46 particles with the inverse-cube repulsion 1/r³ in a periodic 2D cell

46 identical classical particles lie in a periodic cell of area 46, which is a √3 : 2 rectangle. They and their images interact by v(r) = 1/r³. Enclose e₀, the least value of the energy per particle e.

Bounds, including those on the frustration, are rounded outwards (lower ones down, upper ones up). Gaps come from the printed bounds.

The edges are 6.312, 7.288, and the wave exp(2πik·x) with indices (n₁ n₂) has k² = q/159.349, where q = 4n₁² + 3n₂². Take Ewald's split v = s + w with s = ∫ exp(−τr²) τ^(1/2) dτ/Γ(3/2) over τ > π, and let a hat denote the Fourier transform. Then e = b + ½ Σ s(r) + ½ Σ m ŵ(k). The first sum is over a particle's partners and images, averaged over particles, and the second over k ≠ 0, with m = |Σ exp(2πik·x)|²/2116. The constant is b = [ŵ(0) − w(0)]/2 = 4.18879. Both sums are nonnegative, so e₀ ≥ 4.188.

A Bravais lattice fits if its reciprocal basis has integer indices with determinant ±46. The best found are:
basis | q | first three r (partners) | ½ Σ s | ½ Σ m ŵ | e, at most
(4 6) (3 −7) | 172, 183 | 1.039 (2), 1.072 (2), 1.118 (2) | 0.1591 | 0.1043 | 4.4522
(6 2) (1 8) | 156, 196 | 0.989 (2), 1.109 (2), 1.143 (2) | 0.17420 | 0.11212 | 4.4752
(1 7) (6 −4) | 151, 192 | 0.973 (2), 1.098 (2), 1.183 (2) | 0.1851 | 0.1178 | 4.4917
(6 1) (2 8) | 147, 208 | 0.96 (2), 1.143 (2), 1.151 (2) | 0.19204 | 0.12114 | 4.5020
None of 304 numerical descents beats the first.

Following Delsarte and Yudin, move a function g(x) = Σ g_k cos(2πk·x)/46 from the first sum to the second. Both stay nonnegative if g lies below s summed over images and g_k ≥ −ŵ(k), and the bound rises by [g₀ − g(0)]/2. Linear programs find g, and Taylor bounds on boxes prove the inequality. Gaps are relative to the 0.263 between b and the upper bound. Unused waves have g_k = 0, so their ½ Σ m ŵ is dropped, which is listed for the best trial on the same scale. The relaxed (dual) optimum can give an unused wave an impossible m ≤ −0.002, and the first with k² < 5.5 is named.
q up to | waves | lower bound | gap | dropped | violated | seconds
52 | 50 | 4.220 | 88% | 40% | m(3 3) = −0.46 | 0.1
103 | 92 | 4.302 | 57% | 40% | m(0 6) = −0.18 | 0.3
175 | 162 | 4.341 | 42% | 22% | m(6 5) = −0.0050 | 0.7
351 | 322 | 4.4458 | 2.4% | under 0.1% | m(0 11) = −0.13 | 0.7
532 | 488 | 4.4488 | 1.3% | under 0.1% | m(3 13) = −0.037 | 2.1
796 | 728 | 4.4490 | 1.2% | under 0.1% | m(14 3) = −0.024 | 5.8
So 4.4490 ≤ e₀ ≤ 4.4522.

Some waves of the best certificate, with m averaged over those related by symmetry (uncertified; 0 means zero within the solvers' tolerance):
indices | number | q | k | ŵ | ŵ + g_k | m, relaxed | m, trial
(0 1) | 2 | 3 | 0.137 | 7.89 | 8.54 | 0 | 0
(1 0) | 2 | 4 | 0.158 | 7.29 | 7.92 | 0 | 0
(1 1) | 4 | 7 | 0.210 | 5.99 | 6.57 | 0 | 0
(3 6) | 4 | 144 | 0.951 | 0.0902 | 0.016 | 0 | 0
(6 0) | 2 | 144 | 0.951 | 0.0902 | 0.014 | 0 | 0
(0 7) | 2 | 147 | 0.960 | 0.0838 | 0.0096 | 0 | 0
(6 1) | 4 | 147 | 0.960 | 0.0838 | 0.011 | 0 | 0
(5 4) | 4 | 148 | 0.964 | 0.0817 | 0.012 | 0 | 0
(1 7) | 4 | 151 | 0.973 | 0.0759 | 0.0069 | 0 | 0
(6 2) | 4 | 156 | 0.989 | 0.0671 | 0.0044 | 0 | 0
(2 7) | 4 | 163 | 1.011 | 0.0566 | 0.00012 | 0 | 0
(6 3) | 4 | 171 | 1.036 | 0.0466 | 0 | 0.20 | 0
(4 6) | 4 | 172 | 1.039 | 0.0455 | 0 | 0.13 | 0.50
(5 5) | 4 | 175 | 1.048 | 0.0423 | 0 | 0.20 | 0
(3 7) | 4 | 183 | 1.072 | 0.0349 | 0 | 0.25 | 0.50
(0 8) | 2 | 192 | 1.098 | 0.0282 | 0 | 0.33 | 0
(6 4) | 4 | 192 | 1.098 | 0.0282 | 0 | 0.22 | 0
(1 8) | 4 | 196 | 1.109 | 0.0256 | 0 | 0.13 | 0
(7 0) | 2 | 196 | 1.109 | 0.0256 | 0 | 0.12 | 0
(7 1) | 4 | 199 | 1.118 | 0.0239 | 0 | 0.15 | 0.50
Over all waves, and from unrounded values, the trial's ½ Σ (ŵ + g_k) m is under 1% of the gap, and its pairs' s − g is the rest.

The infinite triangular crystal has e = 4.44637. This cell provably frustrates it, by between 0.0026 and 0.0059 per particle.